Two atoms in a one-dimensional trap with a point barrier

Atoms A and B of masses 3 and 4 move on a continuous line, each in a harmonic trap with ħ = ω = 1, at whose centre sits a fixed point barrier C. Pairs repel by gδ(x − x′), with g(AB) = 5, g(AC) = 5 and g(BC) = 2. E is the lowest level of even parity.

Bounds are rounded outwards (lower ones down, upper ones up). Gaps come from the printed numbers.

In mass-scaled coordinates this is a plane oscillator, where a pair of reduced mass μ makes a δ line of strength γ = g√μ: 5√(12/7) = 6.5465 for AB, 5√3 = 8.6603 for AC and 2√4 = 4.0000 for BC. Each ordering fills a wedge of angle φ, with cos²φ = (12/7) × 3/3² = 4/7 (40.89°) for BAC, cos²φ = (12/7) × 4/4² = 3/7 (49.11°) for ABC and φ = 90° for ACB. Free levels are 1, 3, 3, 3, 5, 5, 5, 5, …, and hard cores on all three pairs give 1 + 180°/90.00° in ACB, so 1 ≤ E ≤ 3.

In the free state with (0, 0) quanta along and across AB, √π V = 6.5465 + 8.6603 + 4.0000 ≈ 19.207, so first order estimates 1 + 19.207/√π = 11.836, beyond even the hard-core value.

Weinstein weakens each line by letting it act on only n Hermite modes. With G their free resolvent, each negative eigenvalue of 1/γ + G(ε) is a level lifted above ε. Take ε = 2.37 and the mode exp(−x²/2), which leaves 1.87 for the motion across. On one line G = Γ(−0.685)/2Γ(−0.185) = 0.33439. Between lines √π G = Σⱼ C(2j, j) 4⁻ʲ cos²ʲφ/(2j + 1 − ε):
AB and AC: −1/1.37 + (2/7)/0.63 + (6/49)/2.63 + (20/343)/4.63 + (10/343)/6.63 + …, so the whole series gives G = −0.11835
AB and BC: −1/1.37 + (3/14)/0.63 + (27/392)/2.63 + (135/5488)/4.63 + 0.00922/6.63 + …, so G = −0.20101
AC and BC: −1/1.37, so G = −0.41182.
On AB, AC and BC, 1/γ + G = [[0.15275 + 0.33439, −0.11835, −0.20101], [−0.11835, 0.11547 + 0.33439, −0.41182], [−0.20101, −0.41182, 0.25000 + 0.33439]], with eigenvalues −0.00093, 0.573 and 0.949. Of one free level under 2.37, none can stay, so E ≥ 2.37. At 2.42, [[0.543, −0.081, −0.170], [−0.081, 0.505, −0.397], [−0.170, −0.397, 0.640]] lifts zero of one, too few.

Rayleigh–Ritz with polynomials in each wedge's polar coordinates gives upper bounds. Gaps are relative to the shift from 1, about 1.80.
n | trial functions | lower | upper | gap | time
1 | hard cores | 2.37 | 3.00 | 35% | 70 ms
2 | 19 | 2.771 | 2.809 | 2.1% | 70 ms
4 | 61 | 2.7967 | 2.8011 | 0.24% | 90 ms
8 | 127 | 2.80010 | 2.80107 | 0.054% | 0.17 s
16 | 271 | 2.80081 | 2.80107 | 0.014% | 0.49 s
32 | 433 | 2.800990 | 2.801066 | 0.0042% | 1.2 s
So 2.800990 ≤ E ≤ 2.801066. Eight modes give 2.627 without AB (whose trial ⟨V⟩ is 0.009), 2.221 without AC (whose trial ⟨V⟩ is 0.060) and 2.198 without BC (whose trial ⟨V⟩ is 0.124).

The same methods enclose the other low levels of this symmetry.
level | free | bounds (lower at n = 8) | all cores hard
second | 3 | [4.151026, 4.151099] | 1 + 180°/49.11° ≈ 4.665 in ABC
third | 3 | [4.72818, 4.72854] | 3 + 180°/90.00° ≈ 5.000 in ACB
fourth | 3 | [4.7563, 4.7593] | 1 + 360°/90.00° ≈ 5.000 in ACB
fifth | 5 | [5.122808, 5.122817] | 1 + 180°/40.89° ≈ 5.402 in BAC
sixth | 5 | [6.07915, 6.07941] | 3 + 180°/49.11° ≈ 6.665 in ABC

Scaling all couplings:
g(AB), g(AC), g(BC) | lower at n = 16 | upper
0.5, 0.5, 0.2 | 1.77709 | 1.77722
2.5, 2.5, 1 | 2.61403 | 2.61437
10, 10, 4 | 2.89881 | 2.89902
50, 50, 20 | 2.97933 | 2.97949